The fourth gap of the optical superlattice −0.8 cos 2x − 1.5 cos 8x

An atom on the infinite line has H = −d²/dx² + V with V = −0.8 cos 2x − 1.5 cos 8x, of period π, in recoil units. Bound the gap between bands 4 and 5.

Bounds are rounded outwards (lower ones down, upper ones up). Percentages, and bounds on the gap for this V, come from the printed numbers.

V is even, so by Floquet theory gap n lies between the levels aₙ and bₙ that grow out of cos nx and sin nx. Here they are a₄ and b₄, of period π. Adding the amplitudes gives V ≥ v = −2.3.

a₄ is the third level among 1, cos 2x, cos 4x, …, where
V × 1 = −0.8 cos 2x − 1.5 cos 8x
V cos 2x = −0.4 − 0.4 cos 4x − 0.75 cos 6x − 0.75 cos 10x
V cos 4x = −0.4 cos 2x − 0.75 cos 4x − 0.4 cos 6x − 0.75 cos 12x
Twice the mean of f(H − E)g, for f and g up to cos 4x, is the matrix

  [−2E, −0.8, 0]
  [−0.8, 4 − E, −0.4]
  [0, −0.4, 15.25 − E]

At E = 15.265 its pivots in Gaussian elimination (exact in sign) are −30.5, −11.2 and −0.000770. As three are negative, min–max gives a₄ < 15.265. On the omitted waves H − E ≥ q² + v − E, where q ≥ 6 is the wave number. So the Schur complement is at least the matrix minus Σ uuᵀ/(q² + v − E), with u each wave's column of couplings. For the lower bound take E = 15.252:

omitted | u | denominator
cos 6x | (0, −0.75, −0.4) | 36 − 2.3 − 15.252 = 18.448
cos 8x | (−1.5, 0, 0) | 64 − 2.3 − 15.252 = 46.448
cos 10x | (0, −0.75, 0) | 100 − 2.3 − 15.252 = 82.448
cos 12x | (0, 0, −0.75) | 144 − 2.3 − 15.252 = 126.448

The entries that change are
(1, 1): −30.504 − 2.25/46.448 ≈ −30.552441
(2, 2): −11.252 − 0.5625/18.448 − 0.5625/82.448 ≈ −11.289314
(2, 3): −0.4 − 0.3/18.448 ≈ −0.416262
(3, 3): −0.002 − 0.16/18.448 − 0.5625/126.448 ≈ −0.015121

The pivots become −30.6, −11.3 and 0.000256. As only two are negative, a₄ ≥ 15.252.

b₄ is the second level among sin 2x, sin 4x, sin 6x, …, where
V sin 2x = −0.4 sin 4x + 0.75 sin 6x − 0.75 sin 10x
V sin 4x = −0.4 sin 2x + 0.75 sin 4x − 0.4 sin 6x − 0.75 sin 12x
V sin 6x = 0.75 sin 2x − 0.4 sin 4x − 0.4 sin 8x − 0.75 sin 14x
Up to sin 6x the matrix is

  [4 − E, −0.4, 0.75]
  [−0.4, 16.75 − E, −0.4]
  [0.75, −0.4, 36 − E]

At E = 16.754 its pivots are −12.8, 0.00855 and −1.70. As two are negative, b₄ < 16.754. For the lower bound take E = 16.748:

omitted | u | denominator
sin 8x | (0, 0, −0.4) | 64 − 2.3 − 16.748 = 44.952
sin 10x | (−0.75, 0, 0) | 100 − 2.3 − 16.748 = 80.952
sin 12x | (0, −0.75, 0) | 144 − 2.3 − 16.748 = 124.952
sin 14x | (0, 0, −0.75) | 196 − 2.3 − 16.748 = 176.952

The entries that change are
(1, 1): −12.748 − 0.5625/80.952 ≈ −12.7549
(2, 2): 0.002 − 0.5625/124.952 ≈ −0.0025
(3, 3): 19.252 − 0.16/44.952 − 0.5625/176.952 ≈ 19.2453

The pivots become −12.8, 0.0100 and 1.43. As only one is negative, b₄ ≥ 16.748.

So 1.483 ≤ b₄ − a₄ ≤ 1.502. With other numbers of waves in each sector:

waves | a₄ | b₄ | uncertainty/gap | time
3 | [15.252, 15.265] | [16.7487, 16.7533] | 1.2% | 2 ms
4 | [15.2530, 15.2576] | [16.7487, 16.7533] | 0.62% | 2 ms
5 | [15.2530, 15.2576] | [16.7487, 16.7533] | 0.62% | 3 ms
6 | [15.2530, 15.2576] | [16.7488247, 16.7488268] | 0.31% | 2 ms
7 | [15.2531649, 15.2531664] | [16.74882474, 16.74882480] | 0.00010% | 2 ms

The gap therefore lies in [1.49565834, 1.49565990]. Against b₄ ≈ 16.7488247, the upper bound from three waves, 16.7532476, is 0.0044229 too high and the lower one, 16.7487424, is 0.0000823 too low. Using the smallest denominator throughout would leave it 0.0080903 too low. Aronszajn's projection of V − v on the same waves leaves it 0.0000754 too low.

Perturbatively, a₄ − b₄ is about twice the amplitude for scattering from wave number −4 to 4. Keeping only forward steps:
−4 → −2 → 0 → 2 → 4: (−0.4)×(−0.4)×(−0.4)×(−0.4)/(12×16×12) ≈ 1.11×10⁻⁵
−4 → 4: −0.75
Twice their sum is about −1.50, which is 1.00 times the true value.

Changing one amplitude:

amplitude of cos 8x | a₄ − b₄
1.5 | [1.49, 1.50]
0 | [0.000022, 0.000023]
−0.75 | [−0.748, −0.747]
−1.5 | [−1.50, −1.49]
−3 | [−3.00, −2.99]
−4.5 | [−4.49, −4.48]

The change of sign proves that gap 4 closes for some amplitude between −0.75 and 0.